Closing an energy window from both sides: 11 electrons in 8 orbitals of the radical anion of thioacetaldehyde with its C1–H6 bond stretched to 1.80 Å

C₂H₄S⁻, the radical anion of thioacetaldehyde (SMILES CC=S, with its heavy atoms numbered from the left), with its C1–H6 bond stretched from 1.09 to 1.80 Å. Bond lengths in Å: C2–S 1.70. We keep 11 electrons in 8 localized ROHF/cc-pVDZ orbitals of the doublet, and freeze the other 22. Filled in the mean field: 1 = σ(C2–S), 2 = s(S), 3 = σ(C1–H6), 4 = π(C2–S), 5 = p(S). Half filled: 6 = π*(C2–S). Empty: 7 = σ*(C1–H6), 8 = σ*(C2–S).

H = Σ h_pq E_pq + ½ Σ (pq|rs)(E_pq E_rs − δ_qr E_ps), where E_pq = a_p†a_q + b_p†b_q, and a and b annihilate up and down electrons. Our bounds are for this finite model, defined by these rounded integrals, with h_pq = h_qp, (pq|rs) = (qp|rs) = (rs|pq) and all others zero. Repulsion integrals under 12 were replaced by their mean field. All energies are in millihartree.
h11 = −4236, h22 = −3834, h33 = −2435, h44 = −3456, h55 = −3467, h66 = −2989, h77 = −2212, h88 = −3303, h12 = −257, h13 = −9, h15 = −33, h16 = −13, h17 = 67, h18 = 133, h23 = −1, h24 = 16, h25 = −39, h26 = 2, h27 = −13, h28 = 219, h34 = −8, h35 = −19, h36 = −23, h37 = −103, h46 = 105, h56 = −1, h57 = −16, h67 = 118, h68 = −30, h78 = −25
(11|11) = 654, (11|22) = 354, (11|33) = 215, (11|44) = 415, (11|55) = 386, (11|66) = 413, (11|77) = 234, (11|88) = 547, (22|22) = 544, (22|33) = 164, (22|44) = 399, (22|55) = 447, (22|66) = 281, (22|77) = 167, (22|88) = 388, (33|33) = 487, (33|44) = 185, (33|55) = 183, (33|66) = 217, (33|77) = 476, (33|88) = 202, (44|44) = 402, (44|55) = 373, (44|66) = 332, (44|77) = 195, (44|88) = 396, (55|55) = 449, (55|66) = 282, (55|77) = 186, (55|88) = 381, (66|66) = 427, (66|77) = 242, (66|88) = 395, (77|77) = 519, (77|88) = 221, (88|88) = 513
(12|12) = 15, (14|14) = 40, (15|15) = 25, (16|16) = 21, (18|18) = 123, (24|24) = 64, (25|25) = 88, (26|26) = 26, (28|28) = 49, (37|37) = 151, (45|45) = 20, (46|46) = 80, (48|48) = 21, (58|58) = 21, (68|68) = 22
(11|12) = 29, (11|13) = −12, (11|17) = −28, (11|18) = 56, (11|28) = −76, (11|36) = 12, (11|37) = 29, (11|46) = 41, (11|67) = −28, (11|78) = −14, (22|18) = −80, (22|27) = 13, (22|28) = 34, (22|46) = −92, (22|57) = 14, (22|67) = −15, (22|68) = 15, (33|15) = 14, (33|18) = 19, (33|25) = 20, (33|28) = −15, (33|36) = −12, (33|37) = −25, (33|46) = 24, (33|57) = −12, (33|67) = 25, (44|12) = 20, (44|17) = −13, (44|18) = −25, (44|28) = −29, (44|37) = 16, (44|46) = −33, (44|67) = −19, (55|12) = 20, (55|18) = −61, (55|28) = −17, (55|46) = −56, (55|57) = 12, (55|67) = −13, (66|16) = 13, (66|17) = −13, (66|18) = 72, (66|28) = −34, (66|36) = 12, (66|37) = 37, (66|46) = 71, (66|67) = −26, (77|15) = 13, (77|17) = 14, (77|18) = 29, (77|25) = 17, (77|28) = −18, (77|37) = 25, (77|46) = 34, (77|57) = −13, (77|67) = 26, (88|12) = 15, (88|17) = −21, (88|18) = 42, (88|28) = −45, (88|37) = 27, (88|46) = 20, (88|67) = −26
(12|18) = −18, (12|28) = −22, (14|16) = 16, (14|24) = 22, (14|26) = −14, (14|68) = 21, (15|25) = 23, (15|58) = −19, (16|68) = 14, (18|28) = −12, (18|37) = 14, (18|46) = 71, (24|26) = −40, (24|48) = −17, (25|58) = −19, (28|46) = −19, (36|37) = 17, (37|46) = 15

We want a narrow window on the energy E of the lowest doublet. Is the lower bound or the trial state more at fault? The variational 2-RDM (two-electron reduced density matrix) lower bound, or bootstrap, is a semidefinite program. Its unknowns are the one- and two-body moments (expectation values), and it minimizes ⟨H⟩ under conditions that the true state meets. The moments that it finds, the minimizer, need not be those of any state. They can be taken real, and averaged over spin rotations. For an open shell, averaging over rotations makes the program smaller but the bound weaker. We start with the sum rules ⟨N⟩ = 11, ⟨E_pq N⟩ = 11⟨E_pq⟩ and ⟨S²⟩ = ¾, and with ⟨O†O⟩ ≥ 0 for every O that removes two electrons (the P condition), adds two (Q) or moves one (G). At each step we try further conditions, going on to larger ones, up to a limit, if none gains much. We shortlist them by their results, and from that list keep the cheapest that gains at least three quarters as much as the best. We then try some larger trial states, and take the smallest that would gain more than that condition did. As if full CI were out of reach, we allow at most 856 coefficients.

For orbital 1, say, α1 = a1†a1, β1 = b1†b1, α1′ = 1 − α1, n1 = E11, m1 = 2 − n1, q1 = n1 − 1, S1 is its spin, and z1, s1 and d1 project on zero, single and double occupation. A configuration lists the number of electrons in each orbital. The upper bound comes from a cheap configuration-interaction (CI) trial state, here CI in the configurations 22222100, 22022120, 02222102, 12212201, 20222102, 22112210, 21212201, 12122111 and 22202102, at −20457.445. Its main configurations, with their weights rounded down, are 22222100 94.5%, 22022120 4.1%, 12212201 0.68%, 02222102 0.42%, 21212201 0.10%, 20222102 0.05%. We start from the minimizer's likeliest configuration, and add others, now and later, in order of their gains in perturbation theory. Numbers are computed in floating point unless they are called proved. Proved bounds are rounded outwards. Unproved energies and gains can be off by 1 in their last digit, as we round them so that they add up. Working uses the printed numbers, an expectation value given without working uses the unrounded moments, and a 0 may be a small number rounded.

Step 1. P, Q and G give −20465.818, which leaves a gap of 8.373. We show a few of the moments, rounded, in units of 10⁻⁴. We mostly pick ones that differ a lot from the trial state's, or that a test below depends on.
moment | meaning | trial state | minimizer
n7 | electrons in σ*(C1–H6) | 829 | 1067
z3 | σ(C1–H6) empty | 412 | 491
n7n8 | electrons in σ*(C1–H6) times electrons in σ*(C2–S) | 1 | 232
S3·S6 | spin correlation of σ(C1–H6) and π*(C2–S) | 0 | 137
S6·S7 | spin correlation of π*(C2–S) and σ*(C1–H6) | 0 | −133
E81 | an electron from σ(C2–S) to σ*(C2–S) | 0 | −187
E73² | a pair from σ(C1–H6) to σ*(C1–H6) | −3950 | −4249
Against the trial state, the minimizer changes the terms of H that move no electrons by +17.09. Among the others, it saves most on moving a pair from σ(C1–H6) to σ*(C1–H6) (−4.53), then an electron from σ(C2–S) to σ*(C2–S) (−3.36), then two electrons from σ(C2–S) and π(C2–S) to π*(C2–S) and σ*(C2–S) (−3.20).

Erdahl's T1 condition is ⟨O†O + OO†⟩ ≥ 0 for any sum O of products of three annihilators. The three-body terms cancel. T2 is like T1, but for products of a creator followed by two annihilators. The negative eigenvalues of the whole T1 matrix, over spin orbitals, add up to −1045 in those units, with most weight on products of the orbitals 367 (32%), 137 (10%), 168 (6%) and 138 (6%). Those of T2 add up to −4769, led by 3†36 (9%), 6†37 (8%), 7†67 (7%) and 8†18 (3%).

To find the numbered tests, we scan thousands of simple inequalities at the minimizer, and pick a few that it breaks, favouring short ones with a large estimated gain.

(1) The spin of π*(C2–S) can couple to σ(C1–H6) only while that holds one electron, and S3·S6 is −¾ in a singlet and ¼ in a triplet. So S3·S6 ≤ ¼ s3.
⟨¼ s3 − S3·S6⟩ = ¼(28) − 137 = −130, which is impossible. The trial state gives 1.1.

T2′ extends T2 by letting each of its two squares add its own single annihilators, on any of the same orbitals, to O. Braces limit O to some orbitals. Three sets in braces give the orbitals for each of O's three factors. Doublet or quartet limits O to that spin. We can ask that a few orbitals have a positive reduced density matrix, with only the electron numbers and spins that the other orbitals can complete. Its higher moments are new unknowns, shared with any other condition on those orbitals.
A condition's cost is its number of Lagrange multipliers: one for an equation or inequality, and r(r + 1)/2 for each spin block with r rows, which makes 6304 for P, Q and G. Its least eigenvalue is that of its matrix at the current minimizer, in the moments' units, with a row for each distinct product of operators. Its gain is the rise in the bound when we add it and solve again. A density matrix has a row for each allowed state. Higher moments are chosen to make the least eigenvalue as large as possible, even where kept conditions share them.
To search for good orbitals for a type of condition, we estimate the gains of many choices, solve with up to three of the most promising, and list the best. Other candidates may just take the orbitals of a numbered test. In all we solve with 8 conditions, and list 5.
condition | cost | least eigenvalue | gain
T1 on {7}{6,7}{3,5,6} | 39 | −158 | 0.390
(1) for every choice of orbitals | 56 | – | 0.073
quartet T2 on {1,6,7,8} | 300 | −63 | 0.394
T2′ on {3,4,6}†{3,6,7}{3,6,7} | 675 | −202 | 0.301
density matrix of {1,4,6,8} | 847 | −0.96 | 0.930
We keep the density matrix of {1,4,6,8}, and the gap falls to 7.443.

We can also lower the upper bound. The trial state has 16 coefficients, one for each spin-adapted configuration, and we try some with more.
trial state | coefficients | fall in energy
CI with at most one singly occupied orbital | 168 | −7.221
multireference CISD (up to two electrons moved from 22222100 or 22022120) | 336 | 5.040
multireference CISD (up to two electrons moved from 22222100, 22022120 or 12212201) | 546 | 5.155
CISDT (up to three electrons moved from 22222100) | 608 | 3.697
We move to multireference CISD (up to two electrons moved from 22222100 or 22022120), at −20462.485, and the gap falls to 2.403.

Step 2.
moment | meaning | trial state | minimizer
d7 | σ*(C1–H6) doubly occupied | 466 | 493
S3·S6 | spin correlation of σ(C1–H6) and π*(C2–S) | −1 | 134
S6·S7 | spin correlation of π*(C2–S) and σ*(C1–H6) | 1 | −133
E76 | an electron from π*(C2–S) to σ*(C1–H6) | −137 | −73
E73² | a pair from σ(C1–H6) to σ*(C1–H6) | −4200 | −4250

The negative eigenvalues of T1 add up to −917, led by 367 (36%), 137 (10%), 138 (8%) and 168 (6%). Those of T2 add up to −3746, led by 3†36 (11%), 6†37 (10%), 7†67 (9%) and 8†37 (4%).

(2) The spin of σ*(C1–H6) can't pair fully with σ(C1–H6) and π*(C2–S) at once. They have spin j ≤ 1, and its product with a spin ½ is at least −(j + 1)/2. So S7·(S3 + S6) ≥ −s7.
⟨s7 + S3·S7 + S6·S7⟩ = 66 + (−11) + (−133) = −78, which is impossible. The trial state gives 21.2.

We solve with 10 conditions, and list 6.
condition | cost | least eigenvalue | gain
T2 on {3,6} | 39 | −188 | 0.141
(2) for every choice of orbitals | 168 | – | 0.022
quartet T2 on {1,6,7,8} | 300 | −66 | 0.219
density matrix of {3,6,7,8} | 847 | −5.5 | 0.919
T1 on {1,2,7}{3,6,7}{3,7,8} | 861 | −155 | 0.678
quartet T2 on {1,2,6,7,8} | 1275 | −66 | 0.562
We keep the density matrix of {3,6,7,8}, and the gap falls to 1.484.

trial state | coefficients | fall in energy
the same CI with 20212202, 11212202 and 02112212 added | 341 | 0.089
the same CI with 20212202, 11212202, 02112212, 02122112, 02022212, 22210202, 02212202 and 02222012 added | 347 | 0.132
multireference CISD (up to two electrons moved from 22222100, 22022120 or 12212201) | 546 | 0.115
CI with at most three singly occupied orbitals | 728 | −0.061
The condition gained more, so the trial state stays.

Step 3.
moment | meaning | trial state | minimizer
m1n7 | holes in σ(C2–S) times electrons in σ*(C1–H6) | 21 | 60
n7n8 | electrons in σ*(C1–H6) times electrons in σ*(C2–S) | 26 | 93
E71n7 | an electron from σ(C2–S) to σ*(C1–H6), times electrons in σ*(C1–H6) | 2 | −28
E71E67 | electrons from σ(C2–S) to σ*(C1–H6) and from σ*(C1–H6) to π*(C2–S) | 0 | 48
E81E64 | electrons from σ(C2–S) to σ*(C2–S) and from π(C2–S) to π*(C2–S) | −1271 | −1318
Against the trial state, the minimizer changes the terms of H that move no electrons by +3.69. Among the others, it saves most on moving two electrons from σ(C2–S) and π(C2–S) to π*(C2–S) and σ*(C2–S) (−0.66), then an electron from π(C2–S) to π*(C2–S) (−0.64), then a pair from σ(C2–S) to σ*(C2–S) (−0.46).

The negative eigenvalues of T1 add up to −233, led by 367 (22%), 137 (19%), 168 (7%) and 667 (5%). Those of T2 add up to −1485, led by 7†17 (5%), 1†37 (4%), 7†67 (4%) and 6†18 (3%).

(3) This tests the amplitude for moving an electron from σ(C2–S) to π*(C2–S) with the T2′ operators u = E17a3, v = E67a3 and w = β3′a3, writing (u,v) for ⟨u†v + vu†⟩.
(u,u) = ⟨m3 − ½ m1m3 + ½ m1n7 − ½ m3n7 − 2 S1·S7⟩ = 988 − ½(41) + ½(60) − ½(1931) − 2(0) = 32
(v,v) = ⟨½ m3 + ½ n7 + ½ m3q6 − ½ m3n7 − ½ q6n7 − 2 S6·S7⟩ = ½(988) + ½(1011) + ½(37) − ½(1931) − ½(16) − 2(1) = 42.5
(w,w) = ⟨α3β3′ + α3′β3′⟩ = ⟨½ m3⟩ = ½(988) = 494
(u,v) = ⟨½ E61m3 + E71E67⟩ = ½(39) + 48 = 67.5
(u,w) = ⟨½ E71m3⟩ = ½(−9) = −4.5
(v,w) = ⟨½ E76m3⟩ = ½(142) = 71
For O = 5u − 5v + w, (O,O) = 25(32) + 25(42.5) + 494 − 50(67.5) + 10(−4.5) − 10(71) = −1773.5, which is impossible. The trial state gives 847.

(4) This tests the amplitude for moving an electron from σ(C2–S) to σ*(C1–H6) with the T1 operators u = a3a7b7, v = a1a3b7 and w = b1a3a7.
(u,u) = ⟨α3α7β7 + α3′α7′β7′⟩ = ⟨½ m3 + d7 − ½ m3n7⟩ = ½(988) + 473 − ½(1931) = 1.5
(v,v) = ⟨α1α3β7 + α1′α3′β7′⟩ = ⟨½ n7 + ¼ m1m3 − ¼ m1n7 − ¼ m3n7 + ⅓ S1·S3 − ⅓ S1·S7 − ⅓ S3·S7⟩ = ½(1011) + ¼(41) − ¼(60) − ¼(1931) + ⅓(0) − ⅓(0) − ⅓(−12) = 22
(w,w) = ⟨β1α3α7 + β1′α3′α7′⟩ = ⟨½ n7 + ¼ m1m3 − ¼ m1n7 − ¼ m3n7 − ⅓ S1·S3 − ⅓ S1·S7 + ⅓ S3·S7⟩ = ½(1011) + ¼(41) − ¼(60) − ¼(1931) − ⅓(0) − ⅓(0) + ⅓(−12) = 14
(u,v) = ⟨a7†a1α3′ − a7†a1β7⟩ = ⟨−½ E71n7 + ⅙ E71m3 + ⅙ E73E31⟩ = −½(−28) + ⅙(−9) + ⅙(0) = 12.5
(u,w) = ⟨−b7†b1α3′ + b7†b1α7⟩ = ⟨½ E71n7 − ⅓ E71m3 + ⅙ E73E31⟩ = ½(−28) − ⅓(−9) + ⅙(0) = −11
(v,w) = ⟨−a1†b7†b1a7⟩ = ⟨⅔ S1·S7⟩ = ⅔(0) = 0
For O = 3u − v + w, (O,O) = 9(1.5) + 22 + 14 − 6(12.5) + 6(−11) − 2(0) = −91.5, which is impossible. The trial state gives 23.5.

We solve with 12 conditions, and list 8.
condition | cost | least eigenvalue | gain
T1 on {1,3,7} | 37 | −11 | 0.053
T2′ on {1,3,6}†{3}{3,7} | 159 | −20 | 0.015
(4) for every choice of orbitals | 336 | – | 0.035
T2 on {1,2,8} | 423 | −1.9 | 0.018
density matrix of {1,2,7,8} | 847 | −0.20 | 0.404
T1 on {1,2,7}{3,6,7}{3,7,8} | 861 | −29 | 0.064
T1 on {1,3,4,5,7} | 875 | −13 | 0.075
quartet T2 on {1,2,6,7,8} | 1275 | −19 | 0.235
The last addition has cut the gain of T1 on {1,2,7}{3,6,7}{3,7,8} from 0.678 to 0.064. We keep the density matrix of {1,2,7,8}, and the gap falls to 1.080.

trial state | coefficients | fall in energy
the same CI with 20212202, 11212202 and 02112212 added | 341 | 0.089
the same CI with 20212202, 11212202, 02112212, 02122112, 02022212, 22210202, 02212202 and 02222012 added | 347 | 0.132
multireference CISD (up to two electrons moved from 22222100, 22022120 or 12212201) | 546 | 0.115
The condition gained more, so the trial state stays.

Step 4.
moment | meaning | trial state | minimizer
n7 | electrons in σ*(C1–H6) | 963 | 996
m3n7 | holes in σ(C1–H6) times electrons in σ*(C1–H6) | 1899 | 1932
n7n8 | electrons in σ*(C1–H6) times electrons in σ*(C2–S) | 26 | 55
E71n7 | an electron from σ(C2–S) to σ*(C1–H6), times electrons in σ*(C1–H6) | 2 | −3
E81E64 | electrons from σ(C2–S) to σ*(C2–S) and from π(C2–S) to π*(C2–S) | −1271 | −1309

The negative eigenvalues of T1 add up to −151, led by 367 (28%), 137 (21%), 178 (7%) and 378 (6%). Those of T2 add up to −938, led by 7†17 (5%), 7†67 (5%), 1†37 (5%) and 3†37 (4%).

(5) This tests the amplitude for moving an electron from σ(C2–S) to σ*(C1–H6) with the T1 operators u = a3a7b7, v = b1a3a7 and w = a3a5b7.
(u,u) = ⟨α3α7β7 + α3′α7′β7′⟩ = ⟨½ m3 + d7 − ½ m3n7⟩ = ½(989) + 473 − ½(1932) = 1.5
(v,v) = ⟨β1α3α7 + β1′α3′α7′⟩ = ⟨½ n7 + ¼ m1m3 − ¼ m1n7 − ¼ m3n7 − ⅓ S1·S3 − ⅓ S1·S7 + ⅓ S3·S7⟩ = ½(996) + ¼(28) − ¼(34) − ¼(1932) − ⅓(3) − ⅓(−1) + ⅓(−13) = 8.5
(w,w) = ⟨α3α5β7 + α3′α5′β7′⟩ = ⟨½ n7 + ¼ m3m5 − ¼ m3n7 − ¼ m5n7 + ⅓ S3·S5 − ⅓ S3·S7 − ⅓ S5·S7⟩ = ½(996) + ¼(4) − ¼(1932) − ¼(9) + ⅓(−1) − ⅓(−13) − ⅓(−1) ≈ 18.1
(u,v) = ⟨−b7†b1α3′ + b7†b1α7⟩ = ⟨½ E71n7 − ⅓ E71m3 + ⅙ E73E31⟩ = ½(−3) − ⅓(10) + ⅙(0) ≈ −4.8
(u,w) = ⟨−a7†a5α3′ + a7†a5β7⟩ = ⟨½ E75n7 − ⅙ E75m3 − ⅙ E73E35⟩ = ½(6) − ⅙(−2) − ⅙(−6) ≈ 4.3
(v,w) = ⟨a5†b7†b1a7⟩ = ⟨⅙ E51n7 + ⅓ E71E57⟩ = ⅙(1) + ⅓(−1) ≈ −0.2
For O = 5u + 2v − w, (O,O) = 25(1.5) + 4(8.5) + 18.1 + 20(−4.8) − 10(4.3) − 4(−0.2) ≈ −49, which is impossible. The trial state gives 22.8.

We solve with 19 conditions, and list 9. From a long list like this one we also drop some at random, but never the best of all.
condition | cost | least eigenvalue | gain
T2′ on {1,3,4,6}†{3}{4,6,7} | 673 | −16 | 0.017
density matrix of {1,3,5,7} | 847 | −0.14 | 0.052
density matrix of {3,4,6,7} | 847 | −0.30 | 0.102
quartet T2 on {1,2,6,7,8} | 1275 | −8.0 | 0.007
T1 on {1,2,4,5,6,8} | 2695 | −3.4 | 0.049
T2 on {3,4,5,6,7,8}†{1,3,7}{3,7,8} | 4236 | −7.5 | 0.018
T1 on {1,2,3,4,5,6,8} | 6958 | −3.8 | 0.085
T2′ on {1,3,4,6,7,8}†{3,6,7,8}{1,3,6,7,8} | 14076 | −40 | 0.153
all of T1 | 15792 | −23 | 0.186
We keep T2′ on {1,3,4,6,7,8}†{3,6,7,8}{1,3,6,7,8}, and the gap falls to 0.927.

trial state | coefficients | fall in energy
the same CI with 20212202, 11212202 and 02112212 added | 341 | 0.089
the same CI with 20212202, 11212202, 02112212, 02122112, 02022212, 22210202, 02212202 and 02222012 added | 347 | 0.132
multireference CISD (up to two electrons moved from 22222100, 22022120 or 12212201) | 546 | 0.115
The condition gained more, so the trial state stays.

Step 5.
moment | meaning | trial state | minimizer
n8 | electrons in σ*(C2–S) | 241 | 260
n7n8 | electrons in σ*(C1–H6) times electrons in σ*(C2–S) | 26 | 48
S6·S7 | spin correlation of π*(C2–S) and σ*(C1–H6) | 1 | −5
E81² | a pair from σ(C2–S) to σ*(C2–S) | −1401 | −1432
E81E64 | electrons from σ(C2–S) to σ*(C2–S) and from π(C2–S) to π*(C2–S) | −1271 | −1309
Against the trial state, the minimizer changes the terms of H that move no electrons by +2.54. Among the others, it saves most on moving two electrons from σ(C2–S) and π(C2–S) to π*(C2–S) and σ*(C2–S) (−0.54), then a pair from σ(C2–S) to σ*(C2–S) (−0.39), then an electron from π(C2–S) to π*(C2–S) (−0.32).

The negative eigenvalues of T1 add up to −43, led by 668 (15%), 168 (12%), 367 (9%) and 188 (9%). Those of T2 add up to −389, led by 3†37 (3%), 8†18 (3%), 4†66 (2%) and 5†57 (2%).

We solve with 6 conditions, and list 4.
condition | cost | least eigenvalue | gain
T2 on {1,2,6,8} | 2380 | −6.6 | 0.042
T1 on {3,6}{1,2,3,4,7,8}{1,2,5,6,7,8} | 4944 | −2.7 | 0.031
all of T1 | 15792 | −5.5 | 0.147
T2′ on {1,2,4,6,8}†{2,4,6,8}{1,4,6,7,8} | 16513 | −9.9 | 0.118
We keep all of T1, and the gap falls to 0.780.

trial state | coefficients | fall in energy
the same CI with 20212202, 11212202 and 02112212 added | 341 | 0.089
the same CI with 20212202, 11212202, 02112212, 02122112, 02022212, 22210202, 02212202 and 02222012 added | 347 | 0.132
multireference CISD (up to two electrons moved from 22222100, 22022120 or 12212201) | 546 | 0.115
The condition gained more, so the trial state stays.

Step 6.
moment | meaning | trial state | minimizer
n8 | electrons in σ*(C2–S) | 241 | 259
s6 | π*(C2–S) singly occupied | 9868 | 9856
n7n8 | electrons in σ*(C1–H6) times electrons in σ*(C2–S) | 26 | 43
E81² | a pair from σ(C2–S) to σ*(C2–S) | −1401 | −1435
E81E64 | electrons from σ(C2–S) to σ*(C2–S) and from π(C2–S) to π*(C2–S) | −1271 | −1304

The whole T1 matrix has hardly any negative part. The negative eigenvalues of T2 add up to −209, led by 3†37 (3%), 8†18 (3%), 5†35 (3%) and 5†57 (2%).

We solve with 5 conditions, and list 4.
condition | cost | least eigenvalue | gain
quartet T2 on {1,2,4,6,7,8} | 4095 | −0.89 | 0.013
T2 on {1,2,4,6,8} | 9150 | −3.4 | 0.043
T2′ on {1,2,4,6,8}†{2,4,6,8}{1,4,6,7,8} | 16513 | −5.1 | 0.062
T2′ on {1,2,5,8}†{4,6,7,8}{1,2,3,4,5,6} | 22098 | −3.4 | 0.035
We keep T2′ on {1,2,4,6,8}†{2,4,6,8}{1,4,6,7,8}, and the gap falls to 0.718.

trial state | coefficients | fall in energy
the same CI with 20212202, 11212202 and 02112212 added | 341 | 0.089
the same CI with 20212202, 11212202, 02112212, 02122112, 02022212, 22210202, 02212202 and 02222012 added | 347 | 0.132
multireference CISD (up to two electrons moved from 22222100, 22022120 or 12212201) | 546 | 0.115
We move to the same CI with 20212202, 11212202 and 02112212 added, at −20462.574, and the gap falls to 0.629.

We stop here, as the conditions' gains have become small next to their total so far.

These six additions cost 48922. Leaving out each addition in turn would lose 0.113, 0.017, 0.069, 0.111, 0.091 and 0.062. For comparison, with the last trial state, P, Q and G would leave 1.526 with all of T1 at a cost of 15792, or 0.175 with all of T2′ at a cost of 164856.

For the member of the multiplet with Sz = S, which S₊ annihilates, instead of the average over rotations, P, Q and G alone would cost 18200 and leave an energy gap of 1.333.

For the conditions that we kept, the Lagrange multipliers write H as a constant plus terms with nonnegative expectation values (a sum-of-squares certificate, too long to print). Rounding them and the trial state, checking in exact arithmetic and rounding the result outwards proves −20463.204 ≤ E ≤ −20462.573.
Evaluating the certificate in the trial state shows where the remaining gap is, rounded so as to add up: 0.063 in Q, 0.323 in G, 0.024 in the density matrix of {1,4,6,8}, 0.015 in the density matrix of {3,6,7,8}, 0.028 in the density matrix of {1,2,7,8}, 0.065 in T2′ on {1,3,4,6,7,8}†{3,6,7,8}{1,3,6,7,8}, 0.050 in all of T1 and 0.061 in T2′ on {1,2,4,6,8}†{2,4,6,8}{1,4,6,7,8}. The other condition has under 0.001. Full CI, which is affordable here, gives −20462.653, so 0.079 of the gap is the trial state's own error.